A Robin wall in a linear-plus-cubic potential

(a) A particle on x > 0, with ψ′(0) = (1/2)ψ(0), has H = −d²/dx² + V with V = x³/4 − x/4 (ħ²/2m = 1). Enclose its lowest energy E₀.
(b) As in (a), with V = x³/4 − x/2.
(c) As in (a), with V = x³/4 − x.

Bounds are rounded outwards (lower ones down, upper ones up). Gaps and percentages come from the rounded numbers as printed.

(a) The energy is ∫(ψ′² + Vψ²) + (1/2)ψ(0)². Completing the square with any W gives ∫((ψ′ + Wψ)² + Uψ²), with U = V + W′ − W², plus a boundary term. The boundary term is (W(0) + 1/2)ψ(0)², so W(0) = −1/2 gives E₀ ≥ inf U.

With W = ax − 1/2, inf U is largest near a = 0.897. For W = 9x/10 − 1/2, U = x³/4 − x/4 + 9/10 − (81x²/100 − 9x/10 + 1/4), and
  U − 19/30 = x³/4 − 81x²/100 + 13x/20 + 1/60 = (1/4)x(x − 33/20)² + (3/200)(x − 49/48)² + 53/51200 ≥ 0
so E₀ ≥ 19/30 > 0.633.

Upper bound. In this form of the energy a trial state needs no condition at 0. Take ψ = (1 + 3x)φ with φ = e^(−3x/2), so that ψ′/φ = 3/2 − 9x/2. Averaging over the normalized φ², ⟨xⁿ⁺¹⟩/⟨xⁿ⟩ = (n + 1)/3, so ⟨x⟩ = 1/3, ⟨x²⟩ = 2/9, ⟨x³⟩ = 2/9, ⟨x⁴⟩ = 8/27 and ⟨x⁵⟩ = 40/81. Then
  norm = ⟨9x² + 6x + 1⟩ = 2 + 2 + 1 = 5
  kinetic = ⟨81x²/4 − 27x/2 + 9/4⟩ = 9/2 − 9/2 + 9/4 = 9/4
  potential = ⟨9x⁵/4 + 3x⁴/2 − 2x³ − 3x²/2 − x/4⟩ = 10/9 + 4/9 − 4/9 − 1/3 − 1/12 = 25/36
Also ψ(0)²/∫φ² = 3, so E₀ ≤ (9/4 + 25/36 + 3/2)/5 = 8/9 < 0.889.

Take ψ = (1 + 2x + 4x²)φ with φ = e^(−2x), so that ψ′/φ = 4x − 8x². Averaging over the normalized φ², ⟨xⁿ⁺¹⟩/⟨xⁿ⟩ = (n + 1)/4, so ⟨x⟩ = 1/4, ⟨x²⟩ = 1/8, ⟨x³⟩ = 3/32, ⟨x⁴⟩ = 3/32, ⟨x⁵⟩ = 15/128, ⟨x⁶⟩ = 45/256 and ⟨x⁷⟩ = 315/1024. Then
  norm = ⟨16x⁴ + 16x³ + 12x² + 4x + 1⟩ = 3/2 + 3/2 + 3/2 + 1 + 1 = 13/2
  kinetic = ⟨64x⁴ − 64x³ + 16x²⟩ = 6 − 6 + 2 = 2
  potential = ⟨4x⁷ + 4x⁶ − x⁵ − 3x⁴ − 11x³/4 − x² − x/4⟩ = 315/256 + 45/64 − 15/128 − 9/32 − 33/128 − 1/8 − 1/16 = 279/256
Also ψ(0)²/∫φ² = 4, so E₀ ≤ (2 + 279/256 + 2)/(13/2) = 1303/1664 < 0.784.

So 0.633 ≤ E₀ ≤ 0.784, a gap of 18% of the zero-point energy (0.843). Numerically (uncertified) E₀ ≈ 0.7463. On the same scale the lower bound misses it by 13%, and the upper bounds 0.889 and 0.784 by 17% and 4.5%.

(b) The boundary term is (W(0) + 1/2)ψ(0)², so W(0) = −1/2 gives E₀ ≥ inf U.

With W = ax − 1/2, inf U is largest near a = 0.747. For W = 3x/4 − 1/2, U = x³/4 − x/2 + 3/4 − (9x²/16 − 3x/4 + 1/4), and
  U − 5/12 = x³/4 − 9x²/16 + x/4 + 1/12 = (x − 5/4)²(x/4 + 13/256) + (3/256)(x − 7/12)² ≥ 0
so E₀ ≥ 5/12 > 0.416.

Upper bound. Take ψ = (1 + 3x)φ with φ = e^(−3x/2), so that ψ′/φ = 3/2 − 9x/2. Averaging over the normalized φ², ⟨xⁿ⁺¹⟩/⟨xⁿ⟩ = (n + 1)/3, so ⟨x⟩ = 1/3, ⟨x²⟩ = 2/9, ⟨x³⟩ = 2/9, ⟨x⁴⟩ = 8/27 and ⟨x⁵⟩ = 40/81. Then
  norm = ⟨9x² + 6x + 1⟩ = 2 + 2 + 1 = 5
  kinetic = ⟨81x²/4 − 27x/2 + 9/4⟩ = 9/2 − 9/2 + 9/4 = 9/4
  potential = ⟨9x⁵/4 + 3x⁴/2 − 17x³/4 − 3x² − x/2⟩ = 10/9 + 4/9 − 17/18 − 2/3 − 1/6 = −2/9
Also ψ(0)²/∫φ² = 3, so E₀ ≤ (9/4 − 2/9 + 3/2)/5 = 127/180 < 0.706.

Take ψ = (1 + 2x + 5x²)φ with φ = e^(−2x), so that ψ′/φ = 6x − 10x². Averaging over the normalized φ², ⟨xⁿ⁺¹⟩/⟨xⁿ⟩ = (n + 1)/4, so ⟨x⟩ = 1/4, ⟨x²⟩ = 1/8, ⟨x³⟩ = 3/32, ⟨x⁴⟩ = 3/32, ⟨x⁵⟩ = 15/128, ⟨x⁶⟩ = 45/256 and ⟨x⁷⟩ = 315/1024. Then
  norm = ⟨25x⁴ + 20x³ + 14x² + 4x + 1⟩ = 75/32 + 15/8 + 7/4 + 1 + 1 = 255/32
  kinetic = ⟨100x⁴ − 120x³ + 36x²⟩ = 75/8 − 45/4 + 9/2 = 21/8
  potential = ⟨25x⁷/4 + 5x⁶ − 9x⁵ − 9x⁴ − 27x³/4 − 2x² − x/2⟩ = 7875/4096 + 225/256 − 135/128 − 27/32 − 81/128 − 1/4 − 1/8 = −429/4096
Also ψ(0)²/∫φ² = 4, so E₀ ≤ (21/8 − 429/4096 + 2)/(255/32) = 3703/6528 < 0.568.

So 0.416 ≤ E₀ ≤ 0.568, a gap of 19% of the zero-point energy (0.799). Numerically (uncertified) E₀ ≈ 0.5270. On the same scale the lower bound misses it by 14%, and the upper bounds 0.706 and 0.568 by 22% and 5.1%.

(c) The boundary term is (W(0) + 1/2)ψ(0)², so W(0) = −1/2 gives E₀ ≥ inf U.

With W = ax − 1/2, inf U is largest near a = 0.619. For W = 2x/3 − 1/2, U = x³/4 − x + 2/3 − (4x²/9 − 2x/3 + 1/4), and
  U + 1/4 = x³/4 − 4x²/9 − x/3 + 2/3 = (x − 3/2)²(x/4 + 85/288) + (1/96)(x − 1/2)² ≥ 0
so E₀ ≥ −1/4 = −0.25.

Upper bound. Take ψ = (1 + 5x/2)φ with φ = e^(−5x/4), so that ψ′/φ = 5/4 − 25x/8. Averaging over the normalized φ², ⟨xⁿ⁺¹⟩/⟨xⁿ⟩ = 2(n + 1)/5, so ⟨x⟩ = 2/5, ⟨x²⟩ = 8/25, ⟨x³⟩ = 48/125, ⟨x⁴⟩ = 384/625 and ⟨x⁵⟩ = 768/625. Then
  norm = ⟨25x²/4 + 5x + 1⟩ = 2 + 2 + 1 = 5
  kinetic = ⟨625x²/64 − 125x/16 + 25/16⟩ = 25/8 − 25/8 + 25/16 = 25/16
  potential = ⟨25x⁵/16 + 5x⁴/4 − 6x³ − 5x² − x⟩ = 48/25 + 96/125 − 288/125 − 8/5 − 2/5 = −202/125
Also ψ(0)²/∫φ² = 5/2, so E₀ ≤ (25/16 − 202/125 + 5/4)/5 = 2393/10000 < 0.240.

Take ψ = (1 + 2x + 6x²)φ with φ = e^(−2x), so that ψ′/φ = 8x − 12x². Averaging over the normalized φ², ⟨xⁿ⁺¹⟩/⟨xⁿ⟩ = (n + 1)/4, so ⟨x⟩ = 1/4, ⟨x²⟩ = 1/8, ⟨x³⟩ = 3/32, ⟨x⁴⟩ = 3/32, ⟨x⁵⟩ = 15/128, ⟨x⁶⟩ = 45/256 and ⟨x⁷⟩ = 315/1024. Then
  norm = ⟨36x⁴ + 24x³ + 16x² + 4x + 1⟩ = 27/8 + 9/4 + 2 + 1 + 1 = 77/8
  kinetic = ⟨144x⁴ − 192x³ + 64x²⟩ = 27/2 − 18 + 8 = 7/2
  potential = ⟨9x⁷ + 6x⁶ − 32x⁵ − 23x⁴ − 63x³/4 − 4x² − x⟩ = 2835/1024 + 135/128 − 15/4 − 69/32 − 189/128 − 1/2 − 1/4 = −4413/1024
Also ψ(0)²/∫φ² = 4, so E₀ ≤ (7/2 − 4413/1024 + 2)/(77/8) = 1219/9856 < 0.124.

So −0.250 ≤ E₀ ≤ 0.124, a gap of 46% of the zero-point energy (0.811). Numerically (uncertified) E₀ ≈ 0.0411. On the same scale the lower bound misses it by 36%, and the upper bounds 0.240 and 0.124 by 25% and 10%.